Densest packings on the Cairo pentagonal lattice that avoid given separations

The infinite Cairo pentagonal lattice has sites (0,0), (4,4) of type A and (1,−3), (−3,−1), (3,1), (−1,3) of type B, repeated with periods (8,0) and (0,8), with metric R² = x² + y². Each site has an occupation n = 0 or 1. Pairs fall into symmetry classes, and no two particles may form a pair of an excluded class.

class | R² | example | pairs per site
1 | 8 | (5,−1) to (3,1), B–B | 1/3
4 | 26 | (0,0) to (1,5), A–B | 4/3
6 | 40 | (−3,−1) to (3,1), B–B | 2/3
9 | 64 | (−5,1) to (3,1), B–B | 4/3

Bound the greatest density θ of this hard-core gas, over all configurations, when the excluded classes are {1, 4}, {1, 4, 6} or {1, 4, 6, 9}.

An inequality that holds in every state of a small cluster can be averaged over all the cluster's symmetry images. That makes it a linear constraint on θ = ⟨n⟩ in any configuration, periodic or not. Below, a, b, c, … are the values on a cluster's sites, in order, and brackets give the classes of their pairs. In terms of the densities on each type of site, θ = (θ_A + 2θ_B)/3.

Excluding {1, 4}.
On the pair a (5,−1), b (3,1) [types BB; excluded], ⟨(1−a)(1−b)⟩ = 1 − 2θ_B ≥ 0. Hence θ ≤ 2/3.
On (0,0), (1,5) [types AB; excluded], ⟨(1−a)(1−b)⟩ = 1 − θ_A − θ_B ≥ 0. With the constraints so far, θ ≤ 1/2.
On the 5-site cluster a (4,4), b (−1,3), c (1,5), d (0,0), e (5,−1) [types ABBAB; ab, bc, cd, de, ea excluded], one of a ≠ b, b ≠ c, c ≠ d, d ≠ e, e ≠ a must fail. Their failure rates obey 4(1 − θ_A − θ_B) + (1 − 2θ_B) ≥ 1, or 2 − 2θ_A − 3θ_B ≥ 0. With the constraints so far, θ ≤ 5/12.
With particles only at (1,−3), (−3,−1), (0,0), (3,1), (−1,3), with periods (8,8), (8,−8) (12-site cell), θ = 5/12 is attained.

Excluding {1, 4, 6}.
On a (−3,−1), b (5,−1), c (0,0), d (3,1), e (−1,3), f (−4,4), g (4,4), k (1,5) [types BBABBAAB], add these lines, whose means follow the arrows:
  −g − 2f → −3θ_A
  −(b + d + e) − 2k → −5θ_B
  dg + ef − 2ac → 0, in a further class 2, with R² = 10
Over 44 allowed states the least sum is −3, so 3 − 3θ_A − 5θ_B ≥ 0. With the constraints so far, θ ≤ 7/18.
On a (−3,−1), b (5,−1), c (0,0), d (3,1), e (−1,3), f (−4,4), g (4,4), k (1,5) [types BBABBAAB], add:
  c − 2(f + g) → −3θ_A
  −2(b + d + e + k) → −8θ_B
  2(dg + ef) − cd − 3ac → 0, in class 2
Over 44 allowed states the least sum is −4, so 4 − 3θ_A − 8θ_B ≥ 0. With the constraints so far, θ ≤ 10/27.
With particles only at (5,−9), (−8,−8), (8,−8), (−5,−7), (−9,−5), (12,−4), (1,−3), (13,−1), (0,0), (3,1), (7,3), (−4,4), (4,4), (−7,5), (−3,7), (0,8), (11,9), (−1,11), (12,12), (9,13), with periods (24,0), (0,24) (54-site cell), θ = 10/27 is attained.

Excluding {1, 4, 6, 9}. The bound θ ≤ 10/27 still holds.
With the same packing, θ = 10/27 is attained.

excluded classes | sites in the largest cluster that the bound uses | upper bound | packing's density | gap relative to that density
{1, 4} | 5 | 5/12 | 5/12 | 0
{1, 4, 6} | 8 | 10/27 | 10/27 | 0
{1, 4, 6, 9} | 8 | 10/27 | 10/27 | 0